Three particles of charge −1 and three of charge 1 in a parabolic dot, at coupling 0.03

In the 3D continuum and in oscillator units, H = Σ (pᵢ² + rᵢ²)/2 + 0.03Σ qᵢqⱼ/rᵢⱼ, with each pair counted once, q = −1 for three particles and q = 1 for three, and no exchange symmetry imposed. Bound the lowest energy E.

Final and intermediate bounds are rounded outwards (lower ones down, upper ones up). Gaps come from the printed numbers.

1. Hall and Post's identity. Σ pᵢ² = ((Σ pᵢ)² + Σ (pᵢ − pⱼ)²)/6, and the same holds for positions. A pair has r = rᵢⱼ, −i∇ = (pᵢ − pⱼ)/2 and g = 3qᵢqⱼ times the coupling. H is the centre of mass, at 3/2, plus 1/3 of a sum over pairs of h = −∇² + r²/4 + g/r, with g = 0.09 for three −− pairs, 0.09 for three ++ pairs and −0.09 for nine +− pairs. Replacing each h by its lowest level bounds E from below. That is an s level, so only s levels count here. At g = 0 the first two are 3/2 and 7/2. In the first, ⟨1/r⟩ = √(2/π), which is between 0.79788 and 0.79789, ⟨r⟩ is twice that, and 1/r has the variance 1 − 2/π < 0.3634.

2. Shared kinetic energy and Bazley. An attraction can take a share t of the kinetic energy, which makes a hydrogen atom at −g²/(4t) and leaves an oscillator scaled by √(1 − t). By Cauchy–Schwarz, a repulsion lifts the lowest level by at least g/⟨r⟩, up to the next s level (Bazley).
g = 0.09: h ≥ 1.5 + min(0.09/(2·0.79789), 2) ≥ 1.556398
g = −0.09: h ≥ 1.5·√0.95 − 0.09²/(4·0.05) ≥ 1.421519
So E ≥ 3/2 + 2·1.556398 + 3·1.421519 ≥ 8.87735.

3. Temple's inequality. In the ground state at g = 0, h has the mean 3/2 + g√(2/π) and the variance g²(1 − 2/π). If the mean is below the second s level, the lowest is at least mean − variance/(second − mean). A repulsion only raises levels, and for an attraction, Weyl's inequality bounds the second s level by the oscillator's second plus the atom's first.
g = 0.09: the second s level is at least 3.5, and the mean is between 1.571809 and 1.571810, so h ≥ 1.571809 − 0.3634·0.09²/(3.5 − 1.571810) ≥ 1.570282.
g = −0.09: the second s level is at least 3.5·√0.966 − 0.09²/(4·0.034) ≥ 3.380, and the mean is between 1.428190 and 1.428191, so h ≥ 1.428190 − 0.3634·0.09²/(3.380 − 1.428191) ≥ 1.426681.
So E ≥ 3/2 + 2·1.570282 + 3·1.426681 ≥ 8.92060.

4. A squeezed Gaussian. Any state's mean energy bounds E from above. Take the ground state without charges, and multiply the variance of each relative (Jacobi) mode by some u, which makes its energy 0.75(u + 1/u). A pair whose variance is multiplied by s has ⟨1/r⟩ = √(2/π)/√s. A like pair has its group's factor. The variance of a +− pair comes from each particle's offset from its group's centre, with the share (n − 1)/(2n) for a group of n, and the rest from the centres' separation. Take u = 1 for the two modes within the negative charges, 1 for the two modes within the positive charges and 0.98 for the motion of one sign against the other. A +− pair's variance is then multiplied by 1/3 + 1/3 + (1/3)·0.98 = 149/150.
The relative oscillators give 0.75·(2·(1 + 1) + 2·(1 + 1) + 0.98 + 1/0.98) ≤ 7.500307, and the charges 0.03·√(2/π)·(3 + 3 − 9/√(149/150)) ≤ −0.072531. So E ≤ 3/2 + 7.500307 − 0.072531 ≤ 8.92778.

Result: 8.92060 ≤ E ≤ 8.92778. Relative to the attraction in the free ground state, 9·0.03·√(2/π) ≈ 0.215, the gaps are 23.5% (shared kinetic energy and Bazley) and 3.3% (Temple). So the charges lower the energy from 9.

Second case. H = Σ (pᵢ² + rᵢ²)/2 + 0.08Σ qᵢqⱼ/rᵢⱼ, with each pair counted once, q = −1 for three particles and q = 1 for three, and no exchange symmetry imposed.

1. Hall and Post's identity. H is the centre of mass, at 3/2, plus 1/3 of a sum over pairs of h = −∇² + r²/4 + g/r, with g = 0.24 for three −− pairs, 0.24 for three ++ pairs and −0.24 for nine +− pairs.

2. Shared kinetic energy and Bazley.
g = 0.24: h ≥ 1.5 + min(0.24/(2·0.79789), 2) ≥ 1.650396
g = −0.24: h ≥ 1.5·√0.87 − 0.24²/(4·0.13) ≥ 1.288337
So E ≥ 3/2 + 2·1.650396 + 3·1.288337 ≥ 8.66580.

3. Temple's inequality.
g = 0.24: the second s level is at least 3.5, and the mean is between 1.691492 and 1.691493, so h ≥ 1.691492 − 0.3634·0.24²/(3.5 − 1.691493) ≥ 1.679917.
g = −0.24: the second s level is at least 3.5·√0.91 − 0.24²/(4·0.09) ≥ 3.178, and the mean is between 1.308507 and 1.308508, so h ≥ 1.308507 − 0.3634·0.24²/(3.178 − 1.308508) ≥ 1.297310.
So E ≥ 3/2 + 2·1.679917 + 3·1.297310 ≥ 8.75176.

4. A squeezed Gaussian. Take u = 1 for the two modes within the negative charges, 1 for the two modes within the positive charges and 0.94 for the motion of one sign against the other. A +− pair's variance is then multiplied by 1/3 + 1/3 + (1/3)·0.94 = 0.98.
The relative oscillators give 0.75·(2·(1 + 1) + 2·(1 + 1) + 0.94 + 1/0.94) ≤ 7.502873, and the charges 0.08·√(2/π)·(3 + 3 − 9/√0.98) ≤ −0.197324. So E ≤ 3/2 + 7.502873 − 0.197324 ≤ 8.80555.

Result: 8.75176 ≤ E ≤ 8.80555. Relative to the attraction in the free ground state, 9·0.08·√(2/π) ≈ 0.574, the gaps are 24.3% (shared kinetic energy and Bazley) and 9.4% (Temple). So the charges lower the energy from 9.

Third case. H = Σ (pᵢ² + rᵢ²)/2 + 0.2Σ qᵢqⱼ/rᵢⱼ, with each pair counted once, q = −1 for three particles and q = 1 for three, and no exchange symmetry imposed.

1. Hall and Post's identity. H is the centre of mass, at 3/2, plus 1/3 of a sum over pairs of h = −∇² + r²/4 + g/r, with g = 0.6 for three −− pairs, 0.6 for three ++ pairs and −0.6 for nine +− pairs.

2. Shared kinetic energy and Bazley.
g = 0.6: h ≥ 1.5 + min(0.6/(2·0.79789), 2) ≥ 1.87599
g = −0.6: h ≥ 1.5·√0.7 − 0.6²/(4·0.3) ≥ 0.95499
So E ≥ 3/2 + 2·1.87599 + 3·0.95499 ≥ 8.1169.

3. Temple's inequality.
g = 0.6: the second s level is at least 3.5, and the mean is between 1.97873 and 1.97874, so h ≥ 1.97873 − 0.3634·0.6²/(3.5 − 1.97874) ≥ 1.89273.
g = −0.6: the second s level is at least 3.5·√0.8 − 0.6²/(4·0.2) ≥ 2.680, and the mean is between 1.02126 and 1.02127, so h ≥ 1.02126 − 0.3634·0.6²/(2.680 − 1.02127) ≥ 0.94239, and step 2's value stays.
So E ≥ 3/2 + 2·1.89273 + 3·0.95499 ≥ 8.1504.

4. A squeezed Gaussian. Take u = 1 for the two modes within the negative charges, 1 for the two modes within the positive charges and 0.86 for the motion of one sign against the other. A +− pair's variance is then multiplied by 1/3 + 1/3 + (1/3)·0.86 = 143/150.
The relative oscillators give 0.75·(2·(1 + 1) + 2·(1 + 1) + 0.86 + 1/0.86) ≤ 7.51710, and the charges 0.2·√(2/π)·(3 + 3 − 9/√(143/150)) ≤ −0.51346. So E ≤ 3/2 + 7.51710 − 0.51346 ≤ 8.5037.

Result: 8.1504 ≤ E ≤ 8.5037. Relative to the attraction in the free ground state, 9·0.2·√(2/π) ≈ 1.44, the gaps are 26.9% (shared kinetic energy and Bazley) and 24.5% (Temple). So the charges lower the energy from 9.